Certified correlations of the spin-½ Heisenberg diamond chain with bonds between its nodes

Each cell n ∈ ℤ has spins aₙ, bₙ and cₙ of length ½ (ħ = 1), and

H = Σₙ [aₙ·bₙ + aₙ·cₙ + bₙ·aₙ₊₁ + cₙ·aₙ₊₁ + bₙ·cₙ + aₙ·aₙ₊₁].

Bound the mean of O = aₙ·bₙ, averaged over n, in every ground state, and then other correlations.

Bounds, including those on probabilities, are rounded outwards (lower ones down, upper ones up). Widths and probabilities come from the printed bounds.

The spectrum of O runs from −0.75 to 0.25. A matrix-product state of bond dimension χ = 48 has energy at most U = −1.1931 per cell. A ground state of H is a trial state for H + tΣₙO, so if that operator's energy is at least L(t), then t⟨O⟩ ≥ L(t) − U.

For t = 1, that operator is the sum of the translates of

K = a₁·b₁ + a₂·b₂ + a₁·c₁ + b₁·a₂ + c₁·a₂ + b₁·c₁ + a₁·a₂.

The sectors of K begin at −1.75 for total spin ½, −0.75 for 3/2 and 1.75 for 5/2. So ⟨O⟩ ≥ (−1.75 + 1.1931)/1 ≥ −0.557.

Averaged over translations, any state's density matrix on the consecutive sites a₁, b₁, c₁, a₂, b₂, c₂, a₃, b₃, c₃, a₄, b₄ (written a₁…b₄) has equal marginals on its first and last eight spins. Minimizing the energy over all such matrices, at round values of t picked with hindsight from the optimization below, gives:

t | L(t) | ⟨O⟩
−2 | −1.639 | ≤ 0.223
−1 | −1.412 | ≤ 0.219
−0.5 | −1.311 | ≤ 0.236
0.1 | −1.2549 | ≥ −0.618
0.2 | −1.2744 | ≥ −0.407
0.5 | −1.403 | ≥ −0.420

With t optimized for each side, and shown rounded, the interval closes as follows. Each row rests on separate certificates, which are not printed. At infinite t, H drops out, which leaves a bound on O alone, such as an end of its spectrum. Widths are fractions of the operator's spectral range.

best cluster tried of each length, by L(0) | L(0) | best t (lower, upper) | ⟨O⟩ | width | time
a₁…a₂ | −1.50001 | ∞, −∞ | −0.75 to 0.25 | 100% | 0.03 s
a₁…b₂ | −1.50001 | 1.16, −∞ | −0.553 to 0.25 | 80% | 0.04 s
a₁…c₂ | −1.50001 | 1.16, −∞ | −0.553 to 0.25 | 80% | 0.05 s
a₁…a₃ | −1.25001 | 0.365, −1.8 | −0.449 to 0.240 | 69% | 0.07 s
a₁…b₃ | −1.25001 | 0.35, −1.5 | −0.441 to 0.229 | 67% | 0.1 s
a₁…c₃ | −1.25001 | 0.30, −1.26 | −0.410 to 0.223 | 63% | 0.2 s
a₁…a₄ | −1.25001 | 0.28, −1.22 | −0.395 to 0.222 | 62% | 0.5 s
a₁…b₄ | −1.25001 | 0.274, −1.1 | −0.391 to 0.219 | 61% | 2 s

Without any U, a₁…b₄ allows −0.75 to 0.25; with U = −0.49999 (χ = 1), −0.75 to 0.25; with U = −1.12499 (χ = 2), −0.547 to 0.248; with U = −1.177 (χ = 4), −0.443 to 0.231.

The same method bounds other means. The last two columns, from the density matrix that gives L(0) and from the trial state, are uncertified.

operator | spectral range | proved on a₁…b₄ | width | at L(0) | trial state
aₙ·bₙ | 1 | −0.391 to 0.219 | 61% | 0.000 | 0.000
bₙ·cₙ | 1 | −0.75 to −0.268 | 48% | −0.750 | −0.750
aₙ·aₙ₊₁ | 1 | −0.501 to −0.037 | 46% | −0.500 | −0.443
aₙ·aₙ₊₂ | 1 | −0.113 to 0.25 | 36% | 0.250 | 0.182
aₙ·aₙ₊₃ | 1 | −0.538 to 0.170 | 71% | −0.500 | −0.151

These averages over n have consequences. The spins bₙ and cₙ are entangled for at least some n, as −0.268 < −0.25, the limit for separable states, and form a singlet with mean probability 51.8 to 100.0%. The signs of ⟨aₙ·bₙ⟩, ⟨aₙ·aₙ₊₂⟩ and ⟨aₙ·aₙ₊₃⟩ stay open.